The scattering parameter of the finite-range potential (1 − r)² in four dimensions, ℓ = 0, bounded by its Born series

In the continuum in four dimensions, H = −∇² + g v(r) (ħ = 1, mass ½), with v(r) = (1 − r)² for r < 1 and v = 0 beyond. At zero energy and ℓ = 0 the radial function R approaches 1 − a/r². How tightly do N Born terms confine a at g = −24 and g = 60, and what changes with ℓ = 1?

Bounds are rounded outwards (lower ones down, upper ones up), as is the limit on the eigenvalues x, but coefficients in formulas go to the nearest. Percentages, except shares of μ, come from the printed numbers.

Expand R = Σ(−g)ⁿfₙ from the free solution f₀ = 1. Later orders are bounded and solve −fₙ₊₁″ − 3fₙ₊₁′/r = v fₙ with fₙ₊₁′(1) = −2fₙ₊₁(1). Then a = m₀g − m₁g² + m₂g³ − …, with mₙ = fₙ₊₁(1).

v f₀ = 1 − 2r + r²
f₁ = 1/24 − r²/8 + 2r³/15 − r⁴/24
m₀ = 1/120 ≈ 0.008333333
v f₁ = 1/24 − r/12 − r²/12 + 23r³/60 − 13r⁴/30 + 13r⁵/60 − r⁶/24
f₂ = 27/22400 − r²/192 + r³/180 + r⁴/288 − 23r⁵/2100 + 13r⁶/1440 − 13r⁷/3780 + r⁸/1920
m₁ = 11/60480 ≈ 0.0001818783
v f₂ = 27/22400 − 27r/11200 − 269r²/67200 + 23r³/1440 − 37r⁴/2880 − 311r⁵/25200 + 289r⁶/8400 − 2453r⁷/75600 + 1987r⁸/120960 − 271r⁹/60480 + r¹⁰/1920
f₃ = 26269/838252800 − 27r²/179200 + 9r³/56000 + 269r⁴/1612800 − 23r⁵/50400 + 37r⁶/138240 + 311r⁷/1587600 − 289r⁸/672000 + 223r⁹/680400 − 1987r¹⁰/14515200 + 271r¹¹/8648640 − r¹²/322560
m₂ = 593/134784000 ≈ 4.399632×10⁻⁶
m₃ ≈ 1.086677×10⁻⁷, m₄ ≈ 2.697322×10⁻⁹, m₅ ≈ 6.703571×10⁻¹¹

These are moments of a positive measure μ on the eigenvalues x of the Birman–Schwinger kernel K = √v (−∇²)⁻¹ √v, and a = ∫ g dμ/(1 + gx). Here Tr K = 1/24 ≈ 0.041667 and Tr K² = 17/25200 ≈ 0.00067460, which exceeds each x², so 0 < x < 1/38. For g > −38, Jensen's inequality for dμ shows that (g/120)/(1 + 11g/504) is below a for repulsion and above it for attraction. For x dμ it gives a ≤ g/120 − (11g²/60480)/(1 + 4151g/171600). For (1 − 38x)dμ, whose mean is (m₁ − 38m₂)/(m₀ − 38m₁) = 6931/670800, it gives a ≥ 0.00234118g/(1 + 6931g/670800) + 0.00599215g/(1 + g/38). With m₀m₂ − m₁² ≈ 3.5839×10⁻⁹, m₀m₃ − m₁m₂ ≈ 1.0537×10⁻¹⁰ and m₁m₃ − m₂² ≈ 4.0754×10⁻¹³, the two-point Gauss rule sharpens the first formula to (g/120 + 0.0000631228g²)/(1 + 0.0294001g + 0.000113714g²). Decimals are shown rounded, while these formulas, the Born sums and the bounds use unrounded ones. The tables use such rules for N moments, fixing nodes at the ends of the range as needed (Radau, Lobatto), and gaps are relative to a as found by direct integration.

At g = −24 the sector has no bound state, since 24 < 38:
N | Born sum | lower | upper | gap
1 | −0.2000 | −0.543 | −0.200 | 75%
2 | −0.3048 | −0.485 | −0.420 | 14%
3 | −0.3656 | −0.466 | −0.4497 | 3.6%
4 | −0.4016 | −0.4584 | −0.45469 | 0.82%
5 | −0.4231 | −0.45514 | −0.454867 | 0.060%
6 | −0.4359 | −0.454894 | −0.45487743 | 0.0036%
Direct integration (uncertified) gives −0.45487764, so the four-term sum misses by 12% and the Gauss rule by 0.041%.

At g = 60 the series diverges, its radius being below m₀/m₁ ≈ 45.82:
N | Born sum | lower | upper | gap
1 | 0.5000 | 0.193 | 0.500 | 134%
2 | −0.1548 | 0.216 | 0.247 | 14%
3 | 0.7956 | 0.2261 | 0.2330 | 3.0%
4 | −0.6128 | 0.22916 | 0.2308 | 0.72%
5 | 1.485 | 0.229255 | 0.229373 | 0.051%
6 | −1.643 | 0.22935004 | 0.229363 | 0.0057%
Direct integration (uncertified) gives 0.22935086, so the upper bound has 88% of the slack at N = 4.

With ℓ = 1, R approaches r − a/r³, R/r = Σ(−g)ⁿfₙ, f₀ = 1 and −fₙ₊₁″ − 5fₙ₊₁′/r = v fₙ with fₙ₊₁′(1) = −4fₙ₊₁(1):
v f₀ = 1 − 2r + r²
f₁ = 1/48 − r²/12 + 2r³/21 − r⁴/32
m₀ = 1/672 ≈ 0.001488095
v f₁ = 1/48 − r/24 − r²/16 + 11r³/42 − 205r⁴/672 + 53r⁵/336 − r⁶/32
f₂ = 67/250880 − r²/576 + r³/504 + r⁴/512 − 11r⁵/1890 + 41r⁶/8064 − 53r⁷/25872 + r⁸/3072
m₁ = 5/532224 ≈ 9.394541×10⁻⁶
m₂ = 8887/118351134720, m₃ ≈ 6.433865×10⁻¹⁰
Now Tr K = 1/48 ≈ 0.020833 and Tr K² = 113/1128960 ≈ 0.00010009, so 0 < x < 1/99. For g > −99, (1365g/1595261)/(1 + 0.00351343g) + 0.000632436g/(1 + g/99) ≤ a ≤ g/672 − (5g²/532224)/(1 + 0.00799295g). At g = −24 that is −0.042463 ≤ a ≤ −0.042409, around the integrated −0.04243419, a gap of 0.13% instead of 3.6%. The Gauss rule (g/672 + 6.57282×10⁻⁶ g²)/(1 + 0.0107301g + 0.0000172798g²) gives a ≤ −0.04243354. Numerically, the largest x is 1/112.2 instead of 1/40.22, and its share of μ 59% instead of 85%.